7 particles with the Yukawa repulsion exp(−5r)/r in a periodic 3D cell

7 identical classical particles lie in a periodic cell of volume 7, which is a 2 : 2 : 1 box. They and their images interact by v(r) = exp(−5r)/r. Enclose e₀, the least value of the energy per particle e.

Bounds, including those on the frustration, are rounded outwards (lower ones down, upper ones up). Gaps come from the printed bounds.

The edges are 2.41, 2.41, 1.205, and the wave exp(2πik·x) with indices (n₁ n₂ n₃) has k² = q/5.809, where q = n₁² + n₂² + 4n₃². Take Ewald's split v = s + w with s = ∫ exp(−τr²) exp(−6.25/τ) dτ/√(πτ) over τ > π, and let a hat denote the Fourier transform. Then e = b + ½ Σ s(r) + ½ Σ m ŵ(k). The first sum is over a particle's partners and images, averaged over particles, and the second over k ≠ 0, with m = |Σ exp(2πik·x)|²/49. The constant is b = [ŵ(0) − w(0)]/2 = 0.012788. Both sums are nonnegative, and a particle's own images give 0.000397, so e₀ ≥ 0.01318.

A Bravais lattice fits if its reciprocal basis has integer indices with determinant ±7. The best found are:
basis | q | first three r (partners) | ½ Σ s | ½ Σ m ŵ | e, at most
(2 1 0) (1 −1 −1) (0 2 −1) | 5, 6, 8 | 0.927 (2), 1.033 (2), 1.142 (2) | 0.00815 | 0.00368 | 0.02462
(1 0 1) (1 2 0) (2 −1 −1) | 5, 5, 9 | 0.843 (2), 1.102 (2), 1.155 (2) | 0.01179 | 0.00448 | 0.02906
(1 0 1) (2 −1 0) (1 3 0) | 5, 5, 10 | 0.789 (2), 1.205 (4), 1.288 (6) | 0.0162 | 0.0051 | 0.0341
(0 0 1) (1 2 0) (3 −1 0) | 4, 5, 10 | 0.77 (2), 1.089 (2), 1.205 (2) | 0.0192 | 0.0062 | 0.0382
The best of 304 numerical descents is lower by 0.00219. Its fractional coordinates are about (0 0 0), (0.22 0.28 0.5), (0.22 0.72 0.5), (0.5 0 0), (0.5 0.5 0), (0.78 0.28 0.5), (0.78 0.72 0.5). A particle's nearest partners average 5.71 at 1.04–1.05, 2.29 at 1.14, 3.14 at 1.21 and 1.14 at 1.37, and its verified energy gives e₀ ≤ 0.02243.

Following Delsarte and Yudin, move a function g(x) = Σ g_k cos(2πk·x)/7 from the first sum to the second. Both stay nonnegative if g lies below s summed over images and g_k ≥ −ŵ(k), and the bound rises by [g₀ − g(0)]/2. Linear programs find g, and Taylor bounds on boxes prove the inequality. Gaps are relative to the 0.00964 between b and the upper bound. Unused waves have g_k = 0, so their ½ Σ m ŵ is dropped, which is listed for the best trial on the same scale. The relaxed (dual) optimum can give an unused wave an impossible m ≤ −0.002, and the first with k² < 5.5 is named.
q up to | waves | lower bound | gap | dropped | violated | seconds
2 | 8 | 0.01688 | 58% | 30% | m(0 0 1) = −0.71 | 0.1
4 | 14 | 0.01841 | 42% | 29% | m(1 1 1) = −0.0057 | 0.2
6 | 38 | 0.01959 | 29% | 17% | m(3 1 0) = −0.013 | 0.1
14 | 118 | 0.02141 | 11% | under 0.1% | m(4 1 0) = −0.025 | 0.3
21 | 224 | 0.02144 | 10% | under 0.1% | – | 0.6
26 | 300 | 0.02144 | 10% | under 0.1% | – | 0.1
So 0.02144 ≤ e₀ ≤ 0.02243.

Some waves of the best certificate, with m averaged over those related by symmetry (uncertified; 0 means zero within the solvers' tolerance):
indices | number | q | k | ŵ | ŵ + g_k | m, relaxed | m, trial
(1 0 0) | 4 | 1 | 0.415 | 0.0315 | 0.0410 | 0 | 0.00050
(1 1 0) | 4 | 2 | 0.587 | 0.0151 | 0.0169 | 0 | 0.014
(0 0 1) | 2 | 4 | 0.830 | 0.00379 | 0.00342 | 0 | 0.020
(2 0 0) | 4 | 4 | 0.830 | 0.00379 | 0.00129 | 0 | 0.0085
(1 0 1) | 8 | 5 | 0.928 | 0.00195 | 0 | 0.033 | 0.069
(2 1 0) | 8 | 5 | 0.928 | 0.00195 | 0 | 0.089 | 0.064
(1 1 1) | 8 | 6 | 1.016 | 0.00102 | 0 | 0.12 | 0.028
(2 0 1) | 8 | 8 | 1.174 | 0.000286 | 0 | 0.74 | 0.90
(2 2 0) | 4 | 8 | 1.174 | 0.000286 | 0 | 0.82 | 0.82
(2 1 1) | 16 | 9 | 1.245 | 0.000153 | 0 | 0.083 | 0.0011
(3 0 0) | 4 | 9 | 1.245 | 0.000153 | 0 | 0.26 | 0.23
(3 1 0) | 8 | 10 | 1.312 | 8.28×10⁻⁵ | 0 | 0.0081 | 0.046
Over all waves, and from unrounded values, the trial's ½ Σ (ŵ + g_k) m is 68% of the gap, with 47% from (1 1 0), and its pairs' s − g is the rest.

The infinite fcc crystal has e = 0.020628. This cell provably frustrates it, by between 0.00081 and 0.0019 per particle.